Ground-state bootstrap of a circuit of five Josephson junctions on four islands

Superconducting islands 1, 2, 3 and 4 and the ground, 0, are joined by the junctions 1–3 (area 0.5), 2–0, 2–4 (flux phase π), 3–4 and 4–0. A junction of the default area, 1, has capacitance C and Josephson energy 0.5, in units of e²/2C. A further capacitance C joins each of 1–2, 2–3 and 3–4. H = 4nᵀc⁻¹n + V, where c is the capacitance matrix in units of C, nⱼ = −i ∂/∂φⱼ counts Cooper pairs, with no cut-off, and
  V = −0.5 cos φ₂ − 0.5 cos φ₄ − 0.25 cos(φ₁ − φ₃) + 0.5 cos(φ₂ − φ₄) − 0.5 cos(φ₃ − φ₄).
Bound the ground energy E₀ on both sides.

Bounds, including derived ones, are rounded outwards (lower ones down, upper ones up). Gaps and growth factors come from the printed numbers.

Here c = [1.5, −1, −0.5, 0; −1, 4, −1, −1; −0.5, −1, 3.5, −2; 0, −1, −2, 4], so the charging energy is (114n₁² + 104n₁n₂ + 108n₁n₃ + 80n₁n₄ + 56n₂² + 88n₂n₃ + 72n₂n₄ + 74n₃² + 96n₃n₄ + 56n₄²)/23. The ground state is invariant under (φ₁, φ₂, φ₃, φ₄) → (−φ₁, −φ₂, −φ₃, −φ₄). For an angle θ, write i[H, θ] = 2κm with [θ, m] = i, and V′ = i[m, V]. The stationarity of m sin tθ is the recursion 2κt⟨m cos tθ m⟩ = ⟨V′ sin tθ⟩ − ½κt³⟨cos tθ⟩. For instance, at t = 1:
  θ = φ₁ − φ₃: κ = 80/23, m = 0.75n₁ + 0.1n₂ − 0.25n₃ − 0.1n₄, V′ = 0.05 sin φ₂ − 0.05 sin φ₄ + 0.25 sin(φ₁ − φ₃) − 0.1 sin(φ₂ − φ₄) − 0.075 sin(φ₃ − φ₄)
    ⟨m cos θ m⟩ = (230 + 69⟨cos(φ₁ − φ₄)⟩ − 3200⟨cos(φ₁ − φ₃)⟩ − 46⟨cos(φ₁ + φ₂ − φ₃)⟩ + 46⟨cos(φ₁ − φ₃ + φ₄)⟩ − 46⟨cos(φ₁ − φ₃ − φ₄)⟩ + 46⟨cos(φ₁ − φ₂ − φ₃)⟩ − 230⟨cos(2φ₁ − 2φ₃)⟩ + 92⟨cos(φ₁ + φ₂ − φ₃ − φ₄)⟩ − 69⟨cos(φ₁ − 2φ₃ + φ₄)⟩ − 92⟨cos(φ₁ − φ₂ − φ₃ + φ₄)⟩)/12800
  θ = φ₂: κ = 56/23, m = (13n₁ + 14n₂ + 11n₃ + 9n₄)/14, V′ = (14 sin φ₂ + 9 sin φ₄ + sin(φ₁ − φ₃) − 5 sin(φ₂ − φ₄) + 2 sin(φ₃ − φ₄))/28
    ⟨m cos θ m⟩ = (322 − 1568⟨cos φ₂⟩ − 115⟨cos φ₄⟩ − 322⟨cos 2φ₂⟩ − 207⟨cos(φ₂ + φ₄)⟩ + 207⟨cos(φ₂ − φ₄)⟩ − 23⟨cos(φ₁ + φ₂ − φ₃)⟩ + 23⟨cos(φ₁ − φ₂ − φ₃)⟩ + 115⟨cos(2φ₂ − φ₄)⟩ − 46⟨cos(φ₂ + φ₃ − φ₄)⟩ + 46⟨cos(φ₂ − φ₃ + φ₄)⟩)/6272

For a real periodic F, H is the local energy ε = (H exp F)/exp F plus a positive form in the operators ∂ⱼ − ∂ⱼF. Take
  F = 0.15 cos φ₂ + 0.15 cos φ₄ + 0.07 cos(φ₁ − φ₃) − 0.21 cos(φ₂ − φ₄) + 0.24 cos(φ₃ − φ₄)
  ∂₁F = −0.07 sin(φ₁ − φ₃)
  ∂₂F = −0.15 sin φ₂ + 0.21 sin(φ₂ − φ₄)
  ∂₃F = 0.07 sin(φ₁ − φ₃) − 0.24 sin(φ₃ − φ₄)
  ∂₄F = −0.15 sin φ₄ − 0.21 sin(φ₂ − φ₄) + 0.24 sin(φ₃ − φ₄)
  ε = (−8293 − 6175 cos φ₂ − 720 cos φ₃ − 6175 cos φ₄ − 504 cos(φ₁ − φ₄) − 375 cos(φ₁ − φ₃) + 1575 cos 2φ₂ + 2025 cos(φ₂ + φ₄) + 5725 cos(φ₂ − φ₄) + 2016 cos(φ₂ − φ₃) − 8350 cos(φ₃ − φ₄) + 1575 cos 2φ₄ + 210 cos(φ₁ + φ₂ − φ₃) − 210 cos(φ₁ − φ₃ + φ₄) + 210 cos(φ₁ − φ₃ − φ₄) − 210 cos(φ₁ − φ₂ − φ₃) − 1575 cos(2φ₂ − φ₄) + 720 cos(φ₂ + φ₃ − φ₄) − 1575 cos(φ₂ − 2φ₄) − 720 cos(φ₂ − φ₃ + φ₄) + 720 cos(φ₃ − 2φ₄) + 490 cos(2φ₁ − 2φ₃) − 588 cos(φ₁ + φ₂ − φ₃ − φ₄) + 504 cos(φ₁ − 2φ₃ + φ₄) + 588 cos(φ₁ − φ₂ − φ₃ + φ₄) + 2205 cos(2φ₂ − 2φ₄) − 2016 cos(φ₂ + φ₃ − 2φ₄) + 2448 cos(2φ₃ − 2φ₄))/57500
A sum of squares proves ε ≥ −0.41, so E₀ ≥ −0.41.

At level L, an operator O combines products of up to L of V's exponentials, and of up to L − 1 with one nⱼ. Every state has ⟨O†O⟩ ≥ 0, and the ground state is stationary and has ⟨O†[H, O]⟩ ≥ 0 too. The least and greatest ⟨H⟩ that they allow bound E₀, by exactly checked semidefinite duals. The gap is from the lower bound to the best trial energy, relative to the energy gained from V, −E₀ ≈ 0.228.

L | operators | lower, from ⟨O†O⟩ alone | lower | upper | gap | seconds
1 | 15 | −0.377 | −0.264 | none | 0.16 | 0.1
2 | 99 | −0.2307 | −0.22794 | 2.890 | 9.6×10⁻⁴ | 130

Trial states give E₀ ≤ −0.085 (a product state) and E₀ ≤ −0.22772 (all |nⱼ| ≤ 6). The bootstrap's upper bound can't pass about 0.90, the ground energy with n shifted by (0.5, 0, 0.5, 0.5), whose commutators are the same. With constraints left out at level 2:

restriction | lower | distance from the best trial energy grows by
no exponential multiplies an nⱼ | −0.2319 | ×19
no new operator uses φ₂ | −0.2301 | ×11
no new operator uses φ₃ − φ₄ | −0.2375 | ×44

The constraints bound other means too. The last two columns are uncertified.

mean of | certified at level 2, with ⟨H⟩ ≤ the trial energy | an optimum of ⟨O†O⟩ ≥ 0 at level 1 | product state
cos(φ₁ − φ₃) | [0.07179, 0.07273] | 0.16 | 0 within 10⁻⁴
cos φ₂ | [0.1333, 0.1392] | 0.20 | 0.17

With a flux phase of 0 on junction 2–4 instead, level 2 and a trial state put E₀ in [−0.29899, −0.29842], lower by at least 0.0704. Second-order perturbation theory gives −0.2681, which is provably too low.